Bounds on the magnetization of the Hubbard model on a chain with four-rings, pentagons and four sites per cell at n = 1

Spin-½ electrons move on an infinite one-dimensional lattice with sites A, B, C and D in each cell. Each cell's bonds, with the far end's cell offset in brackets, are of three types:
  α: A–C, B–C, B–C(1), C–A(1)
  β: C–D
  γ: D–D(1)
Coordination numbers are 2 for A and B, 5 for C, and 3 for D.

  H = −Σ_bonds t T_ij + Σ_sites U d_i,

with T_ij = Σ_σ (c†_iσ c_jσ + h.c.), n_i = n_i↑ + n_i↓ and d_i = n_i↑ n_i↓. Here t = 1 and U = 4. There is n = 1 electron per site. Let m be twice the total Sᶻ per site, and e(m) the lowest energy per site at that m. How large can m be in a ground state, with and without a field term −b m?

Bounds are rounded outwards (lower ones down, upper ones up), the lines' intercepts down and trial values Φ up; a tiny safety margin can shift even round values. Percentages come from the printed numbers, and the percentage of saturation is rounded up.

Lower bounds come from Anderson's argument. In a symmetry-averaged state equivalent terms have equal means, so one cell of H − μ Σ n_i − 2bSᶻ has the same mean as any cluster operator h with the same total coefficient for each type of term. That mean is at least the lowest level of h over all particle numbers. The equivalent sites are A ~ B. The coefficients are optimized on the sites B0 C0 D0 D1, and then on B0 C0 D0 A1 B1 C1 D1 A2, there with T_ij and S_i·S_j allowed on further pairs (S_i the spin at i), in 16 s a point. Sites are named by position, so B1 is site B of cell 1. Upper bounds are from matrix-product states of bond dimension up to 56. The gap between the two is given relative to the energy 0.662 that the lowest trial state gains over uncorrelated sites, filled at random so as to minimize just the on-site terms. These have energy 0.

At m = 1/4, with sites numbered from 1 as listed, the coefficients on four sites, at μ = 2 and b = 1.158, round to
  h = −4 T_12 − T_23 − T_34 + 8 d_1 + 4 d_2 + 4.507 d_3 − 0.507 d_4 − 4 n_1 − 2 n_2 − 2.254 n_3 + 0.254 n_4 − 4.632 Sᶻ_1 − 2.316 Sᶻ_2 − 1.104 Sᶻ_3 − 1.212 Sᶻ_4.
With 0, 1, 2, … electrons the lowest levels are about 0.00, −9.09, −12.41, −15.124, −15.123, −15.123, −12.41, −9.09, 0.00. The proved minimum gives e ≥ [−15.1237 + 2 × 4 + 1.158]/4 ≥ −1.492.

At m = 5/6, the coefficients on four sites, at μ = 2 and b = 2.15, round to
  h = −4 T_12 − T_23 − T_34 + 8 d_1 + 4 d_2 + 4.7 d_3 − 0.7 d_4 − 4 n_1 − 2 n_2 − 2.35 n_3 + 0.35 n_4 − 8.6 Sᶻ_1 − 4.3 Sᶻ_2 − 3.01 Sᶻ_3 − 1.29 Sᶻ_4.
The levels are about 0.00, −10.77, −15.11, −16.599, −16.600, −16.599, −15.11, −10.77, 0.00. The proved minimum gives e ≥ [−16.6001 + 2 × 4 + 2.15 × 10/3]/4 ≥ −0.359. A separate certificate, not shown, has less rounded coefficients, and its own minimum over all particle numbers gives −0.358.

The table's other lower bounds, including all those on 8 sites, come from separate certificates that are not shown. Unless stated otherwise, what follows uses the better lower bound in each row. Full polarization is m = 1. Each certificate holds at every m, as a line of slope b below e(m).
m | lower bound, 4 sites | lower bound, 8 sites | upper bound | gap | the better bound's line
0 | −1.737 | −0.869 | −0.651 | 33% | −0.869
1/4 | −1.492 | −0.869 | −0.662 | 31% | −0.87 + 0.004m
1/2 | −1.074 | −0.736 | −0.595 | 21% | −1.336 + 1.2m
2/3 | −0.716 | −0.521 | −0.443 | 12% | −1.385 + 1.295m
3/4 | −0.537 | −0.412 | −0.352 | 9.1% | −1.647 + 1.646m
5/6 | −0.358 | −0.275 | −0.244 | 4.7% | −1.647 + 1.646m
The fully polarized state is a single product state, with e(1) = 0 exactly.

Without a field, no line may lie above a trial energy at the ground state's m. Here the state with m = 1/4 reaches −0.662, so m ≤ (−0.662 + 1.385)/1.295 ≤ 0.56. That is 56% of saturation at most. By convexity and spin reversal e(0) is the minimum, so full polarization costs at least 0.000 + 0.662 = 0.662 and at most 0.000 + 0.869 = 0.869 per site. To beat the state with m = 5/6, saturation needs b ≥ (0.000 + 0.244)/(1/6) ≥ 1.464.

In a field, m minimizes e − bm. A line a + sm and a trial value Φ of e − bm then require a + (s − b)m ≤ Φ.
  At b = 0.3 the state with m = 1/2 reaches −0.745, so m ≤ (−0.745 + 1.385)/(1.295 − 0.3) ≤ 0.65.
  At b = 0.7 the state with m = 1/2 reaches −0.945, so m ≥ (−0.945 + 0.869)/(0 − 0.7) ≥ 0.10 and m ≤ (−0.945 + 1.385)/(1.295 − 0.7) ≤ 0.74.
  At b = 1 the state with m = 2/3 reaches −1.109, so m ≥ (−1.109 + 0.869)/(0 − 1) ≥ 0.24 and m ≤ (−1.109 + 1.647)/(1.646 − 1) ≤ 0.84.
  At b = 1.3 the state with m = 5/6 reaches −1.327, so m ≥ (−1.327 + 0.870)/(0.004 − 1.3) ≥ 0.35 and m ≤ (−1.327 + 1.647)/(1.646 − 1.3) ≤ 0.93.

Convexity also brackets the field that holds a given m between chords (lower limits under 0.01 are left out):
  m = 1/4: b ≤ (−0.443 + 0.869)/(5/12) ≤ 1.03
  m = 1/2: b ≤ (0.000 + 0.736)/0.5 ≤ 1.48
  m = 2/3: b ≥ (−0.521 + 0.595)/(1/6) ≥ 0.44 and b ≤ (0.000 + 0.521)/(1/3) ≤ 1.57
  m = 3/4: b ≥ (−0.412 + 0.595)/0.25 ≥ 0.73 and b ≤ (0.000 + 0.412)/0.25 ≤ 1.65
  m = 5/6: b ≥ (−0.275 + 0.443)/(1/6) ≥ 1.00 and b ≤ (0.000 + 0.275)/(1/6) ≤ 1.65